Gap of a frustration-free condensate with 3 modes

N bosons with annihilators a, b, c have the Hamiltonian H/N, where H = B₁†B₁ + B₂†B₂ + 3B₃†B₃ + 2B₄†B₄ and
B₁ = 2a² − bc
B₂ = ab − b²
B₃ = ac − 2b²
B₄ = 2ac − c²
Bound the least nonzero level Δ as N → ∞.

All bounds are rounded outwards (lower ones down, upper ones up). The percentage width comes from the printed bounds.

H is a sum of positive terms hᵢⱼ, one for each pair of particles. On monomials in the creation operators it acts by differentiation, and is an integer matrix. Two particles: H = [[8,−2], [−4,1]] on a²,bc; H = [[1,0,−2,0], [0,11,−12,−8], [−1,−6,26,0], [0,−4,0,4]] on ab,ac,b²,c². So a pair term has norm at most 30.098.

Upper bounds. A condensate φ on which every B vanishes has zero energy. Move one boson to an eigenvector of the weighted sum of ∇B∇Bᵀ/|φ|². That state is an eigenstate of H/N up to an error of order 1/√N, so each nonzero eigenvalue x is at least Δ. For example, by amplitudes a:b:c,
1:1:2 has [[61,−33,−14], [−33,53,−10], [−14,−10,12]]/6, x(3x² − 63x + 268) = 0, so Δ ≤ (63 − √753)/6 ≤ 5.9266.

Lower bounds. H² sums products of pair terms that coincide (≥ 0), share one particle (T) or are disjoint (R ≥ 0). If T + tR ≥ κH for n particles and some fixed t, averaging over the n-subsets of N particles gives T + tR(n − 3)/(N − 3) ≥ κH(N − 2)/(n − 2). For large N the left side is at most H², so Δ ≥ κ/(n − 2). For n = 3, κ is the least generalized eigenvalue away from the zero mode. On the class of connected states on which H acts:
a³,a²b,a²c,ab²,abc,ac²,b³,b²c,bc²,c³: H = [[24,0,0,0,−2,0,0,0,0,0], [0,10,0,−2,0,0,0,−4,0,0], [0,0,30,−12,0,−8,0,0,−4,0], [0,−2,−12,28,0,0,−6,0,0,0], [−12,0,0,0,13,0,−36,−2,−8,0], [0,0,−8,0,0,26,0,−12,0,−24], [0,0,0,−2,−6,0,78,0,0,0], [0,−4,0,0,−1,−12,0,28,0,0], [0,0,−4,0,−4,0,0,0,6,0], [0,0,0,0,0,−8,0,0,0,12]], T = [[384,0,0,0,−56,0,72,4,16,0], [0,42,0,−22,4,48,12,−116,0,0], [0,0,602,−252,16,−328,72,96,−108,192], [0,−22,−252,188,24,48,−474,8,48,0], [−336,8,32,48,206,0,−1944,−28,−32,0], [0,48,−328,48,0,578,0,−204,32,−552], [72,4,24,−158,−324,0,4062,12,0,0], [12,−116,96,8,−14,−204,36,178,8,144], [48,0,−108,48,−16,32,0,8,18,0], [0,0,64,0,0,−184,0,48,0,192]], κ = −6.295
That proves nothing.

Lower bounds on Δ as n grows. Knabe's version uses only the n-particle gap ε and the pair term's norm, and the other columns are κ/(n − 2):
n | largest matrix | gap ε of H ≥ | Knabe (ε − 30.098)/(n − 2) | t = 0 | t = 1 | t = 100 | seconds
3 | 10 | 1.865 | none | fails (≈ −6.3) | fails (≈ −6.3) | fails (≈ −6.3) | 0.01
4 | 15 | 4.346 | none | fails (≈ −3.2) | fails (≈ −1.9) | 3.24 | 0.01
5 | 21 | 7.414 | none | fails (≈ −1.9) | fails (≈ −0.25) | 5.71 | 0.02
7 | 36 | 15.75 | none | fails (≈ −0.67) | 1.45 | 5.867 | 0.02
10 | 66 | 34.05 | 0.494 | 0.0703 | 3.12 | 5.899 | 0.03
15 | 136 | 77.44 | 3.64 | 0.594 | 4.88 | 5.911 | 0.08
25 | 351 | 139 | 4.73 | 0.999 | 5.43 | 5.9188 | 0.6

So 5.9188 ≤ Δ ≤ 5.9266, a width of 0.13% of the upper bound. A worst state (uncertified) at n = 25, t = 100 has mean composition 17:18:65%, against 17:17:67% (100% in all before rounding) for the best condensate above.